Four particles on a line with contact forces, of masses 2, 2, 2 and 3

In the 1D continuum (ħ = 1), four particles with masses 2, 2, 2 and 3 have
H = p₁²/4 + p₂²/4 + p₃²/4 + p₄²/6 − 2δ(x₁₂) − δ(x₁₃) − 6δ(x₁₄) − δ(x₂₃) − 6δ(x₂₄) − 3δ(x₃₄).
E is the bottom of the spectrum at zero total momentum, with no exchange symmetry imposed. Here xᵢⱼ = xᵢ − xⱼ.

Final and intermediate bounds are rounded outwards (lower ones down, upper ones up). Percentage gaps come from the printed bounds.

1. Pairs. If the momentum k is conjugate to a separation x, the lowest level of ak² − gδ(x) is −g²/(4a). A sum of such terms is at least the sum of their minima, and repulsions can be dropped. If each particle splits its kinetic energy equally among its pairs, they get a = 1/6, 1/6, 5/36, 1/6, 5/36, 5/36, and E ≥ −(4/(1/6) + 2/(1/6) + 2·36/(5/36) + 9/(5/36))/4 = −154.8.

2. Local energy. The kinks of ψ = exp(−0.2(10|x₁₂| + 5|x₁₃| + 36|x₁₄| + 5|x₂₃| + 36|x₂₄| + 18|x₃₄|)) cancel every δ. With the particles in a given order, ψ decays along each gap at a rate that sums the coefficients across it. Let Q = Σ (change of rate at a particle)²/(its mass). With rates in units of 0.2, Hψ/ψ = −0.02Q. Up to symmetry the orders are
1234: rates 51, 82, 90; Q = 51²/2 + 31²/2 + 8²/2 + 90²/3 = 4513
1243: rates 51, 82, 28; Q = 51²/2 + 31²/2 + 54²/3 + 28²/2 = 3145
1324: rates 51, 69, 90; Q = 51²/2 + 18²/2 + 21²/2 + 90²/3 = 4383
1342: rates 51, 69, 51; Q = 51²/2 + 18²/2 + 18²/3 + 51²/2 = 2871
1423: rates 51, 69, 28; Q = 51²/2 + 18²/3 + 41²/2 + 28²/2 = 2641
3124: rates 28, 69, 90; Q = 28²/2 + 41²/2 + 21²/2 + 90²/3 = 4153
By Barta's inequality the worst order, 1234, gives E ≥ −0.02·4513 = −90.26.

3. The same ψ as a trial state. An order's weight is its relative multiplicity (1 unless marked) over the product of its rates:
Σ weights = 1/376380 + 1/117096 + 1/316710 + 1/179469 + 1/98532 + 1/173880 ≤ 0.000035827,
Σ weights·Q = 4513/376380 + 3145/117096 + 4383/316710 + 2871/179469 + 2641/98532 + 4153/173880 ≥ 0.11937,
so E ≤ −0.02·0.11937/0.000035827 ≤ −66.63.

Result: −90.26 ≤ E ≤ −66.63. Relative to the trial state's total binding, 66.63, the gaps are 132% (equal shares) and 35.5% (local energy). Orders equivalent to 1234 hold 7.4% of ψ², and those equivalent to 1423, with the largest weight, hold 28.3%.

The same argument bounds each pair of fragments. Their largest Q add up to one of these values, each shown for one split:
234 and 1: 41²/2 + 13²/2 + 54²/3 = 1897
124 and 3: 46²/2 + 26²/2 + 72²/3 = 3124
123 and 4: 15²/2 + 15²/2 = 225
34 and 12: 18²/2 + 18²/3 + 10²/2 + 10²/2 = 370
24 and 13: 36²/2 + 36²/3 + 5²/2 + 5²/2 = 1105
So the break-up threshold is at least −0.02·3124 = −62.48, and the cluster is bound by at least 4.15.

Second case. Four particles with masses 2, 2, 3 and 2 have
H = p₁²/4 + p₂²/4 + p₃²/6 + p₄²/4 − δ(x₁₂) − δ(x₁₃) − δ(x₁₄) − δ(x₂₃) − δ(x₂₄) − 6δ(x₃₄).

1. Pairs. If each particle splits its kinetic energy equally among its pairs, they get a = 1/6, 5/36, 1/6, 5/36, 1/6, 5/36, and E ≥ −(3/(1/6) + 2/(5/36) + 36/(5/36))/4 = −72.9.

2. Local energy. The kinks of ψ = exp(−0.2(5|x₁₂| + 6|x₁₃| + 5|x₁₄| + 6|x₂₃| + 5|x₂₄| + 36|x₃₄|)) cancel every δ. With rates in units of 0.2, Hψ/ψ = −0.02Q. Up to symmetry the orders are
1234: rates 16, 22, 46; Q = 16²/2 + 6²/2 + 24²/3 + 46²/2 = 1396
1243: rates 16, 22, 48; Q = 16²/2 + 6²/2 + 26²/2 + 48²/3 = 1252
1324: rates 16, 52, 46; Q = 16²/2 + 36²/3 + 6²/2 + 46²/2 = 1636
1342: rates 16, 52, 16; Q = 16²/2 + 36²/3 + 36²/2 + 16²/2 = 1336
1423: rates 16, 52, 48; Q = 16²/2 + 36²/2 + 4²/2 + 48²/3 = 1552
3124: rates 48, 52, 46; Q = 48²/3 + 4²/2 + 6²/2 + 46²/2 = 1852
By Barta's inequality the worst order, 3124, gives E ≥ −0.02·1852 = −37.04.

3. The same ψ as a trial state.
Σ weights = 1/16192 + 1/16896 + 1/38272 + 1/13312 + 1/39936 + 1/114816 ≤ 0.00025595,
Σ weights·Q = 1396/16192 + 1252/16896 + 1636/38272 + 1336/13312 + 1552/39936 + 1852/114816 ≥ 0.35841,
so E ≤ −0.02·0.35841/0.00025595 ≤ −28.00.

Result: −37.04 ≤ E ≤ −28.00. Relative to the trial state's total binding, 28.00, the gaps are 160% (equal shares) and 32.3% (local energy). Orders equivalent to 3124 hold 3.4% of ψ², and those equivalent to 1342, with the largest weight, hold 29.4%.

The same argument bounds each pair of fragments. Their largest Q add up to one of these values, each shown for one split:
234 and 1: 42²/3 + 1²/2 + 41²/2 = 1429
124 and 3: 10²/2 + 10²/2 = 100
123 and 4: 11²/2 + 11²/2 = 121
34 and 12: 36²/3 + 36²/2 + 5²/2 + 5²/2 = 1105
24 and 13: 5²/2 + 5²/2 + 6²/2 + 6²/3 = 55
So the break-up threshold is at least −0.02·1429 = −28.58, which is too low for −28.00 to prove binding.

Third case. Four particles with masses 2, 2, 2 and 3 have
H = p₁²/4 + p₂²/4 + p₃²/4 + p₄²/6 − δ(x₁₂) − 3δ(x₁₃) − δ(x₁₄) − 3δ(x₂₃) − δ(x₂₄) − 3δ(x₃₄).

1. Pairs. If each particle splits its kinetic energy equally among its pairs, they get a = 1/6, 1/6, 5/36, 1/6, 5/36, 5/36, and E ≥ −(1/(1/6) + 2·9/(1/6) + 2/(5/36) + 9/(5/36))/4 = −48.3.

2. Local energy. The kinks of ψ = exp(−0.2(5|x₁₂| + 15|x₁₃| + 6|x₁₄| + 15|x₂₃| + 6|x₂₄| + 18|x₃₄|)) cancel every δ. With rates in units of 0.2, Hψ/ψ = −0.02Q. Up to symmetry the orders are
1234: rates 26, 42, 30; Q = 26²/2 + 16²/2 + 12²/2 + 30²/3 = 838
1243: rates 26, 42, 48; Q = 26²/2 + 16²/2 + 6²/3 + 48²/2 = 1630
1324: rates 26, 44, 30; Q = 26²/2 + 18²/2 + 14²/2 + 30²/3 = 898
1342: rates 26, 44, 26; Q = 26²/2 + 18²/2 + 18²/3 + 26²/2 = 946
1423: rates 26, 44, 48; Q = 26²/2 + 18²/3 + 4²/2 + 48²/2 = 1606
3124: rates 48, 44, 30; Q = 48²/2 + 4²/2 + 14²/2 + 30²/3 = 1558
By Barta's inequality the worst order, 1243, gives E ≥ −0.02·1630 = −32.6.

3. The same ψ as a trial state.
Σ weights = 1/32760 + 1/52416 + 1/34320 + 1/29744 + 1/54912 + 1/63360 ≤ 0.00014636,
Σ weights·Q = 838/32760 + 1630/52416 + 898/34320 + 946/29744 + 1606/54912 + 1558/63360 ≥ 0.16848,
so E ≤ −0.02·0.16848/0.00014636 ≤ −23.02.

Result: −32.6 ≤ E ≤ −23.02. Relative to the trial state's total binding, 23.02, the gaps are 110% (equal shares) and 41.6% (local energy). Orders equivalent to 1243 hold 13.0% of ψ², and those equivalent to 1342, with the largest weight, hold 23.0%.

The same argument bounds each pair of fragments. Their largest Q add up to one of these values, each shown for one split:
234 and 1: 21²/2 + 12²/3 + 33²/2 = 813
124 and 3: 11²/2 + 11²/2 = 121
123 and 4: 20²/2 + 10²/2 + 30²/2 = 700
34 and 12: 18²/2 + 18²/3 + 5²/2 + 5²/2 = 295
24 and 13: 6²/2 + 6²/3 + 15²/2 + 15²/2 = 255
So the break-up threshold is at least −0.02·813 = −16.26, and the cluster is bound by at least 6.76.